4 spin-polarized fermions with Coulomb and harmonic forces in 3D

In the 3D continuum (ħ = 1), 4 spin-polarized fermions have H = Σ pᵢ²/2 + Σ (−1/rᵢⱼ + rᵢⱼ²/10), with 6 pairs. Bound the lowest energy E at zero total momentum.

Final and intermediate bounds are rounded outwards (lower ones down, upper ones up), with their coefficients rounded in the safe direction. Gaps come from the printed numbers.

1. Hall and Post's identity. At zero total momentum Σ pᵢ² = Σ (pᵢ − pⱼ)²/4, so H is 1/2 of a sum over pairs of h = −∇² − 2/r + r²/5. All 6 pairs are odd in r.

2. A Coulomb envelope. Positive powers of r are convex in 1/r, so they lie above their tangents, and −∇² − g/r ≥ −g²/(2ℓ + 2)² at angular momentum ℓ.
Touching at r = 1.8, h ≥ −∇² + 1.944 − 4.3328/r ≥ 1.944 − 4.3328²/16 ≥ 0.7706 for odd pairs.
So E ≥ 3·0.7706 ≥ 2.311.

3. Local energies. If φu > 0 and Q = r(h − ε)(φu)/φ ≥ 0, then h ≥ ε at that angular momentum, by Barta's inequality. The polynomial u is the series solution of Q = 0, cut off and rounded down.
Odd pairs are lowest at ℓ = 1.
ε = 1.10, φ = r·exp(−0.52r − 0.17r²): Q = −ru″ − (4 − 1.04r − 0.68r²)u′ + (0.08 + 0.3296r − 0.3536r² + 0.0844r³)u.
Then u = 1 + 0.02r gives Q ≥ 0.352r − 0.334r² + 0.0773r³ + 0.00168r⁴ ≥ r(r − 2.03)²(0.08412 + 0.00168r), term by term.
ε = 1.134, φ = r·exp(−0.83r − 0.17r²): Q = −ru″ − (4 − 1.66r − 0.68r²)u′ + (1.32 − 0.1229r − 0.5644r² + 0.0844r³)u.
Then u = 1 + 0.33r + 0.086r² gives Q ≥ 0.0005r + 0.0184r² + 0.00453r³ − 0.0207r⁴ + 0.00725r⁵ ≥ r²(r − 1.8)²(0.0054 + 0.00725r), term by term.
ε = 1.140, φ = r·exp(−0.99r − 0.17r²): Q = −ru″ − (4 − 1.98r − 0.68r²)u′ + (1.96 − 0.4201r − 0.6732r² + 0.0844r³)u.
Then u = 1 + 0.49r + 0.151r² + 0.0193r³ gives Q ≥ 0.0005r + 0.000671r² + 0.04892r³ − 0.02904r⁴ − 0.0002484r⁵ + 0.001628r⁶ ≥ r³(r − 2.49)²(0.007859 + 0.001628r), term by term.
The first polynomial gives E ≥ 3·1.10 = 3.3, and the last E ≥ 3·1.140 = 3.42.

4. A trial state. Fill the unit oscillator's orbitals, labelled by Cartesian quanta: (0,0,0) (1,0,0) (0,1,0) (0,0,1) for all spins parallel. The pair distribution follows from the form factors ⟨a|e^(ik·r)|b⟩, quoted without e^(−x/2), where x = k²/2. Each mode contributes the Laguerre polynomial Lₙ(y) on the diagonal, and the squared modulus (m!/n!)y^(n−m)[Lₘ^(n−m)(y)]² between m < n quanta, with y half the square of that component of k. The squared form factors between different orbitals average to x/3 for (0,0,0)(1,0,0), (0,0,0)(0,1,0), (0,0,0)(0,0,1); x²/15 for (1,0,0)(0,1,0), (1,0,0)(0,0,1), (0,1,0)(0,0,1).
Averaged over directions, the square of the diagonal form factors' sum is 16 − 8x + x².
Exchange removes the sum of all squared moduli, 4 + x².
Halving the rest, Σ⟨e^(ik·rᵢⱼ)⟩ = (6 − 4x)e^(−x). By Fourier transformation, xʲe^(−x) adds to ⟨rˢ⟩ the Gaussian's value times (−s/2)(1 − s/2)…(j − 1 − s/2).
In Σ⟨1/rᵢⱼ⟩ the powers of x count as 1, 1/2 times √(2/π), which gives (6 − 2)·√(2/π) ≥ 3.1915.
In Σ⟨rᵢⱼ²⟩ the powers of x count as 1, −1 times 3, which gives (6 + 4)·3 = 30.
No particle can lose a quantum, so the centre of mass is in its ground state, and the relative motion has the oscillator energy 3 + 9/2 = 15/2, half of it kinetic.

5. The upper bound. Stretching that state by t gives ⟨H⟩ ≤ 15/(4t²) − 3.1915/t + 3t². At t = 0.93, E ≤ 3.499.

Result: 3.42 ≤ E ≤ 3.499. Relative to the trial state's kinetic energy, (15/4)/0.93² ≈ 4.34, the gaps are 27.4% (Coulomb envelope), 4.6% (first polynomial) and 1.8% (last polynomial). The pair's numerical solution, which guided each ε, would give 3.447 (uncertified).

Second case. 4 spin-polarized fermions have H = Σ pᵢ²/2 + Σ (−1/rᵢⱼ + rᵢⱼ²/2), with 6 pairs.

1. Hall and Post's identity. At zero total momentum Σ pᵢ² = Σ (pᵢ − pⱼ)²/4, so H is 1/2 of a sum over pairs of h = −∇² − 2/r + r². All 6 pairs are odd in r.

2. A Coulomb envelope.
Touching at r = 1.3, h ≥ −∇² + 5.07 − 6.394/r ≥ 5.07 − 6.394²/16 ≥ 2.5147 for odd pairs.
So E ≥ 3·2.5147 ≥ 7.544.

3. Local energies.
Odd pairs are lowest at ℓ = 1.
ε = 3.33, φ = r·exp(−0.7r − 0.4r²): Q = −ru″ − (4 − 1.4r − 1.6r²)u′ + (0.8 + 0.18r − 1.12r² + 0.36r³)u.
Then u = 1 + 0.2r gives Q ≥ 0.62r − 0.764r² + 0.136r³ + 0.072r⁴ ≥ r(r − 1.36)²(0.3318 + 0.072r), term by term.
ε = 3.38, φ = r·exp(−1.1r − 0.4r²): Q = −ru″ − (4 − 2.2r − 1.6r²)u′ + (2.4 − 0.59r − 1.76r² + 0.36r³)u.
Then u = 1 + 0.6r + 0.217r² gives Q ≥ 0.3216r² − 0.1297r³ − 0.1660r⁴ + 0.07812r⁵ ≥ r²(r − 1.74)²(0.1058 + 0.07812r), term by term.
ε = 3.398, φ = r·exp(−1.2r − 0.4r²): Q = −ru″ − (4 − 2.4r − 1.6r²)u′ + (2.8 − 0.838r − 1.92r² + 0.36r³)u.
Then u = 1 + 0.7r + 0.2802r² + 0.04127r³ gives Q ≥ 0.00006r² + 0.090532r³ − 0.12248r⁴ + 0.021633r⁵ + 0.014857r⁶ ≥ r³(r − 1.242)²(0.058537 + 0.014857r), term by term.
The first polynomial gives E ≥ 3·3.33 = 9.99, and the last E ≥ 3·3.398 = 10.194.

4. A trial state. As in the last case.

5. The upper bound. Stretching that state by t gives ⟨H⟩ ≤ 15/(4t²) − 3.1915/t + 15t². At t = 0.65, E ≤ 10.304.

Result: 10.194 ≤ E ≤ 10.304. Relative to the trial state's kinetic energy, (15/4)/0.65² ≈ 8.88, the gaps are 31.1% (Coulomb envelope), 3.5% (first polynomial) and 1.2% (last polynomial). The pair's numerical solution would give 10.254 (uncertified).